Pair creation of bosons on a square

The a are boson annihilation operators. Enclose the lowest eigenvalue E₀ of
  (a) H = 14a₁†a₁ + 14a₂†a₂ + 7a₃†a₃ + 7a₄†a₄ + (2a₁a₂ + 2a₁a₄ + 2a₂a₃ + 4a₃a₄ + h.c.)
  (b) H = 5a₁†a₁ + 5a₂†a₂ + 5a₃†a₃ + 5a₄†a₄ + (a₁a₂ + a₁a₄ + a₂a₃ + a₃a₄ + h.c.)
  (c) H = 6a₁†a₁ + 6a₂†a₂ + 6a₃†a₃ + 6a₄†a₄ + (2a₁a₂ + a₁a₄ + a₂a₃ + 2a₃a₄ + h.c.)

Bounds are rounded outwards (lower ones down, upper ones up). Percentages come from the rounded numbers as printed.

(a) Write |A|² for A†A, and share each pair term between the squares of its two sites:
  |26a₁ + 2a₂† + 3a₄†|² = 13 + 676a₁†a₁ + 4a₂†a₂ + 9a₄†a₄ + (52a₁a₂ + 78a₁a₄ + 6a₄†a₂ + h.c.)
  |2a₁† + 26a₂ + 3a₃†|² = 13 + 4a₁†a₁ + 676a₂†a₂ + 9a₃†a₃ + (52a₁a₂ + 6a₃†a₁ + 78a₂a₃ + h.c.)
  |a₂† + 12a₃ + 4a₄†|² = 17 + a₂†a₂ + 144a₃†a₃ + 16a₄†a₄ + (12a₂a₃ + 4a₄†a₂ + 48a₃a₄ + h.c.)
  |a₁† + 4a₃† + 12a₄|² = 17 + a₁†a₁ + 16a₃†a₃ + 144a₄†a₄ + (4a₃†a₁ + 12a₁a₄ + 48a₃a₄ + h.c.)
Subtracting these from H with weights 1/52, 1/52, 1/24, 1/24 leaves R, where
  312R = −598 + 275a₁†a₁ + 275a₂†a₂ + 50a₃†a₃ + 50a₄†a₄ − (88a₃†a₁ + 88a₄†a₂ + h.c.).
The quadratic part of 312R is (11/25)|25a₁ − 8a₃|² + (546/25)|a₃|² + (11/25)|25a₂ − 8a₄|² + (546/25)|a₄|², so E₀ ≥ −23/12 ≥ −1.9167.

For an upper bound, take (12 − a₁†a₂† − a₁†a₄† − a₂†a₃† − 3a₃†a₄†)|0⟩. With amplitudes v₀ and vᵢⱼ, pair couplings g and frequencies ω, the energy is 2v₀Σ gᵢⱼvᵢⱼ + Σ (ωᵢ + ωⱼ)vᵢⱼ² over the squared norm. So ⟨H⟩ = [24·(−18) + 28 + 21 + 21 + 14·9]/156 = −59/39 ≤ −1.5128.

Hence −1.9167 ≤ E₀ ≤ −1.5128, a gap of 27% of the trial energy's depth below the vacuum (at 0). Numerically (uncertified) E₀ ≈ −1.8851, so the upper bound has 92% of the slack.

(b) Take
  |8a₁ + a₂† + a₄†|² = 2 + 64a₁†a₁ + a₂†a₂ + a₄†a₄ + (8a₁a₂ + 8a₁a₄ + a₄†a₂ + h.c.)
  |a₁† + 8a₂ + a₃†|² = 2 + a₁†a₁ + 64a₂†a₂ + a₃†a₃ + (8a₁a₂ + a₃†a₁ + 8a₂a₃ + h.c.)
  |a₂† + 8a₃ + a₄†|² = 2 + a₂†a₂ + 64a₃†a₃ + a₄†a₄ + (8a₂a₃ + a₄†a₂ + 8a₃a₄ + h.c.)
  |a₁† + a₃† + 8a₄|² = 2 + a₁†a₁ + a₃†a₃ + 64a₄†a₄ + (a₃†a₁ + 8a₁a₄ + 8a₃a₄ + h.c.)
Subtracting these from H with weights 1/16, 1/16, 1/16, 1/16 leaves R, where
  8R = −4 + 7a₁†a₁ + 7a₂†a₂ + 7a₃†a₃ + 7a₄†a₄ − (a₃†a₁ + a₄†a₂ + h.c.).
Its quadratic part is diagonally dominant, hence nonnegative, so E₀ ≥ −1/2 = −0.5.

For an upper bound, take (10 − a₁†a₂† − a₁†a₄† − a₂†a₃† − a₃†a₄†)|0⟩. So ⟨H⟩ = [20·(−4) + 10 + 10 + 10 + 10]/104 = −5/13 ≤ −0.3846.

Hence −0.5 ≤ E₀ ≤ −0.3846, a gap of 30% of the trial energy's depth below the vacuum (at 0). Numerically E₀ ≈ −0.4174, so the lower bound has 72% of the slack.

(c) Take
  |10a₁ + 2a₂† + a₄†|² = 5 + 100a₁†a₁ + 4a₂†a₂ + a₄†a₄ + (20a₁a₂ + 10a₁a₄ + 2a₄†a₂ + h.c.)
  |2a₁† + 10a₂ + a₃†|² = 5 + 4a₁†a₁ + 100a₂†a₂ + a₃†a₃ + (20a₁a₂ + 2a₃†a₁ + 10a₂a₃ + h.c.)
  |a₂† + 10a₃ + 2a₄†|² = 5 + a₂†a₂ + 100a₃†a₃ + 4a₄†a₄ + (10a₂a₃ + 2a₄†a₂ + 20a₃a₄ + h.c.)
  |a₁† + 2a₃† + 10a₄|² = 5 + a₁†a₁ + 4a₃†a₃ + 100a₄†a₄ + (2a₃†a₁ + 10a₁a₄ + 20a₃a₄ + h.c.)
Subtracting these from H with weights 1/20, 1/20, 1/20, 1/20 leaves R, where
  20R = −20 + 15a₁†a₁ + 15a₂†a₂ + 15a₃†a₃ + 15a₄†a₄ − (4a₃†a₁ + 4a₄†a₂ + h.c.).
Its quadratic part is diagonally dominant, hence nonnegative, so E₀ ≥ −1.

For an upper bound, take (12 − 2a₁†a₂† − a₁†a₄† − a₂†a₃† − 2a₃†a₄†)|0⟩. So ⟨H⟩ = [24·(−10) + 12·4 + 12 + 12 + 12·4]/154 = −60/77 ≤ −0.7792.

Hence −1 ≤ E₀ ≤ −0.7792, a gap of 28% of the trial energy's depth below the vacuum (at 0). Numerically E₀ ≈ −0.8878, so the lower bound has 51% of the slack.